Is the CCSD density matrix that of any state? H₂BNHCHO with C–H1 at 2.2 Å, (8e, 8o)

The model geometry is planar Cs, with these bond lengths in Å: C–O 1.20; C–N 1.40; B–N 1.42; C–H1 1.11; N–H2 1.01; B–H3 1.20; B–H4 1.20. Angles: B–N–C 126°, O–C–N 126°, H2–N–C 114°, H1–C–N 112°, H3–B–N 120°, H4–B–N 117°. Dihedrals: B–N–C–O 0°, H3–B–N–C 0°. From there C–H1 is set to 2.2 Å, the pieces moving rigidly. H is the Coulomb Hamiltonian of 8 electrons in the 8 natural orbitals of a ¹A′ CASSCF/6-31G solution, with 11 inner orbitals (11 a′) kept full. This finite model is defined by its integrals in double precision, and its lower bounds say nothing about the continuum.

Orbitals (Cs labels; main atomic weights; outer means beyond the valence shells):
1 (a′): σ(C–N); N 2p 46%, C 2p 23%
2 (a″): π(C–N, B–N); N 2p 77%, B 2p 11%
3 (a″): π(C–O); O 2p 68%, C 2p 28%
4 (a′): σ(C–H1); H1 1s 52%, C 2p 28%
5 (a′): σ*(C–H1); H1 1s 47%, C 2p 26%
6 (a″): π*(C–O, C–N); C 2p 60%, O 2p 31%
7 (a′): σ*(C–N); C 2p 38%, N 2p 29%, C 2s 15%
8 (a″): partly outer N p

The determinant Φ with occupations |22220000⟩ lies at −193.9505 hartree. E is H's lowest singlet eigenvalue, in millihartree (mEh) from there, and −E will be called the correlation energy. Which positivity conditions do the CCSD moments break, and does that take the CCSD energy below E?

Energy bounds are rounded outwards (lower ones down, upper ones up), and the Hartree–Fock, MP2, CCSD and CCSD(T) energies towards E. The bounds' gaps, and the percentages that follow, come from the printed numbers.

⟨H⟩ is linear in the one- and two-electron density matrices (the moments), so its minimum under conditions that every state obeys is a lower bound, here certified in interval arithmetic. The minimizing moments are called the optimum. With annihilators a, occupations n = a†a and their total N, ⟨B†B⟩ ≥ 0 for any linear combination B of monomials aa (D), a†a† (Q) or a†a (G). For aaa (T1) or a†aa (T2), the three-electron terms cancel in ⟨B†B + BB†⟩ ≥ 0. The moments are spin-invariant, and obey the sum rules ⟨X(N − 8)⟩ = ⟨XS_z⟩ = 0 for X = 1 or a†a.

Full CI (900 ¹A′ functions) gives a state Ψ with the leading weights |22220000⟩ 0.797, |22202000⟩ 0.143, |22020200⟩ 0.027, |22002200⟩ 0.0047, |20220002⟩ 0.0038, |02220020⟩ 0.0036. Ψ proves E ≤ −155.558 and is numerically exact, so a lower bound's gap to that is its own slack. MP2, CCSD (iterated from the CISD amplitudes) and CCSD(T) are floating-point values for the same H, on the restricted Hartree–Fock solution that Φ relaxes to. Its HOMO–LUMO gap is 0.42 hartree. In mEh from Φ, it lies at −1.064, MP2 at −96.204, CCSD at −153.447 and CCSD(T) at −155.409.

The CCSD moments are symmetrized matrix elements between its left (Λ) and right states. They obey the sum rules and give its energy, but since the two states differ, squares need not be positive. Like the optima, they are uncertified. In this selection, n with no arrow counts both spins.
rounded mean of | Ψ | CCSD | DQG+T1+T2 | DQG
n₁ | 1.979 | 1.981 | 1.979 | 1.973
n₂ | 1.976 | 1.978 | 1.976 | 1.970
n₃ | 1.929 | 1.929 | 1.928 | 1.920
n₄ | 1.692 | 1.700 | 1.692 | 1.690
n₅ | 0.309 | 0.301 | 0.309 | 0.315
n₆ | 0.077 | 0.076 | 0.078 | 0.084
n₇ | 0.020 | 0.019 | 0.020 | 0.024
n₈ | 0.018 | 0.017 | 0.018 | 0.024
a†₅↑a†₅↓a₄↓a₄↑ | −0.355 | −0.352 | −0.355 | −0.358
a†₆↑a†₆↓a₃↓a₃↑ | −0.175 | −0.174 | −0.175 | −0.183
a†₈↑a†₈↓a₂↓a₂↑ | −0.069 | −0.069 | −0.069 | −0.084

An eigenvalue is the least value of a condition's mean square over B with coefficients of norm 1. For the CCSD moments:
condition | eigenvalue | its operator B
D | −0.00025 | 0.67 a₆↓a₅↑ − 0.67 a₆↑a₅↓ − 0.18 a₇↓a₆↑ + 0.18 a₇↑a₆↓ − 0.10 a₈↓a₅↑ + …
Q | −0.00038 | 0.64 a†₃↑a†₃↓ − 0.46 a†₄↑a†₄↓ + 0.37 a†₁↑a†₄↓ − 0.37 a†₁↓a†₄↑ − 0.19 a†₅↑a†₅↓ + …
G | −0.00088 | 0.74 a†₃↑a₆↓ + 0.57 a†₄↑a₅↓ − 0.21 a†₅↑a₄↓ − 0.17 a†₁↑a₅↓ − 0.13 a†₄↑a₇↓ + …
T1 | −0.00003 | 0.85 a₅↑a₄↓a₄↑ − 0.38 a₇↑a₄↓a₄↑ − 0.15 a₇↑a₅↓a₅↑ + 0.14 a₅↓a₅↑a₄↑ + 0.13 a₅↑a₄↑a₁↓ + …
T2 | −0.0024 | 0.49 n₅↑a₄↑ + 0.48 n₅↓a₄↑ − 0.48 a†₄↓a₅↓a₅↑ − 0.36 n₄↓a₄↑ + 0.17 n₇↑a₄↑ + …

CCSD violates D, for example on orbitals 3 [π(C–O)], 4 [σ(C–H1)], 5 [σ*(C–H1)], 6 [π*(C–O, C–N)] and 7 [σ*(C–N)]. Take B₁ = a₄↑a₃↑, B₂ = a₇↑a₆↑ and B₃ = a₆↑a₅↑.
rounded mean of | Ψ | CCSD
B₁†B₁ = n₃↑n₄↑ | 0.815738 | 0.814854
B₂†B₂ = n₆↑n₇↑ | 0.001049 | 0.000557
B₃†B₃ = n₅↑n₆↑ | 0.005805 | 0.000226
B₁†B₂ = a†₃↑a†₄↑a₇↑a₆↑ | 0.005257 | 0.004463
B₁†B₃ = a†₃↑a†₄↑a₆↑a₅↑ | 0.010653 | 0.012462
B₂†B₃ = −n₆↑a†₇↑a₅↑ | −0.000029 | −0.000108
For B = B₁ − 16B₂ − 50B₃, the last column gives ⟨B†B⟩ = 0.814854 + 256×0.000557 + 2500×0.000226 − 32×0.004463 − 100×0.012462 − 1600×0.000108 = −0.039370, against 14.316858 in Ψ.

CCSD violates Q, for example on orbitals 3 [π(C–O)], 4 [σ(C–H1)], 5 [σ*(C–H1)] and 6 [π*(C–O, C–N)]. Take B₁ = a†₅↑a†₆↓, B₂ = a†₅↓a†₆↑ and B₃ = a†₃↑a†₄↓.
rounded mean of | Ψ | CCSD
B₁†B₁ = (1−n₅↑)(1−n₆↓) = 1 − n₅↑ − n₆↓ + n₅↑n₆↓ | 0.81441 | 0.81373
B₂†B₂ = (1−n₅↓)(1−n₆↑) = 1 − n₅↓ − n₆↑ + n₅↓n₆↑ | 0.81441 | 0.81373
B₃†B₃ = (1−n₃↑)(1−n₄↓) = 1 − n₃↑ − n₄↓ + n₃↑n₄↓ | 0.00651 | 0.00159
B₁†B₂ = a₆↓a₅↑a†₅↓a†₆↑ = a†₅↓a†₆↑a₆↓a₅↑ | −0.00162 | −0.00179
B₁†B₃ = a₆↓a₅↑a†₃↑a†₄↓ = a†₃↑a†₄↓a₆↓a₅↑ | 0.02917 | 0.03179
B₂†B₃ = a₆↑a₅↓a†₃↑a†₄↓ = a†₃↑a†₄↓a₆↑a₅↓ | −0.01852 | −0.01933
For B = 2B₁ − B₂ − 44B₃, the last column gives ⟨B†B⟩ = 4×0.81373 + 0.81373 + 1936×0.00159 + 4×0.00179 − 176×0.03179 − 88×0.01933 = −0.14203, against 9.91821 in Ψ.

CCSD violates G, for example on orbitals 1 [σ(C–N)], 3 [π(C–O)], 4 [σ(C–H1)], 5 [σ*(C–H1)] and 6 [π*(C–O, C–N)]. Take B₁ = a†₆↑a₁↓, B₂ = a†₆↑a₄↓ and B₃ = a†₃↑a₅↓.
rounded mean of | Ψ | CCSD
B₁†B₁ = n₁↓(1−n₆↑) = n₁↓ − n₁↓n₆↑ | 0.952789 | 0.953803
B₂†B₂ = n₄↓(1−n₆↑) = n₄↓ − n₄↓n₆↑ | 0.813623 | 0.812774
B₃†B₃ = (1−n₃↑)n₅↓ = n₅↓ − n₃↑n₅↓ | 0.005599 | 0.000471
B₁†B₂ = (1 − n₆↑)a†₁↓a₄↓ | −0.000268 | 0.000629
B₁†B₃ = a†₁↓a₆↑a†₃↑a₅↓ = −a†₁↓a†₃↑a₆↑a₅↓ | 0.006557 | 0.006110
B₂†B₃ = a†₄↓a₆↑a†₃↑a₅↓ = a†₃↑a†₄↓a₆↑a₅↓ | −0.018519 | −0.019326
For B = B₁ − 3B₂ − 114B₃, the last column gives ⟨B†B⟩ = 0.953803 + 9×0.812774 + 12996×0.000471 − 6×0.000629 − 228×0.006110 − 684×0.019326 = −0.225953, against 66.879616 in Ψ.

The lower bounds L are:
conditions | L | gap over −E | seconds
DQ | −709.103 | 356% | 0.4
DQG | −168.781 | 8.5% | 0.5
DQG+T1 | −160.058 | 2.9% | 1.2
DQG+T1+T2 | −155.992 | 0.28% | 7.8
Each comes with an identity ⟨H⟩ − L = a sum of squares, which holds for any moments that obey the sum rules. Split by condition, the certificates found give, in mEh:
certificate | moments | D | Q | G | T1 | T2 | rounding | ⟨H⟩ − L
DQ | Ψ | 262.780 | 290.764 | – | – | – | 0.001 | 553.545
DQ | CCSD | 263.615 | 292.041 | – | – | – | 0.000 | 555.656
DQG | Ψ | 1.924 | 2.176 | 9.122 | – | – | 0.001 | 13.223
DQG | CCSD | 1.778 | 2.314 | 11.241 | – | – | 0.001 | 15.334
DQG+T1 | Ψ | 0.210 | 0.169 | 1.429 | 2.691 | – | 0.001 | 4.500
DQG+T1 | CCSD | 0.234 | 0.220 | 3.214 | 2.943 | – | 0.000 | 6.611
DQG+T1+T2 | Ψ | 0.005 | 0.006 | 0.143 | 0.016 | 0.264 | 0.000 | 0.434
DQG+T1+T2 | CCSD | 0.016 | 0.014 | 0.558 | 0.042 | 1.915 | 0.000 | 2.545

CCSD is at least 2.111 mEh above E (about 1.4% of −E), although no state has its moments. CCSD(T) is at least 0.149 mEh above E (about 0.096% of −E). MP2 is at least 59.354 mEh above E (about 38% of −E).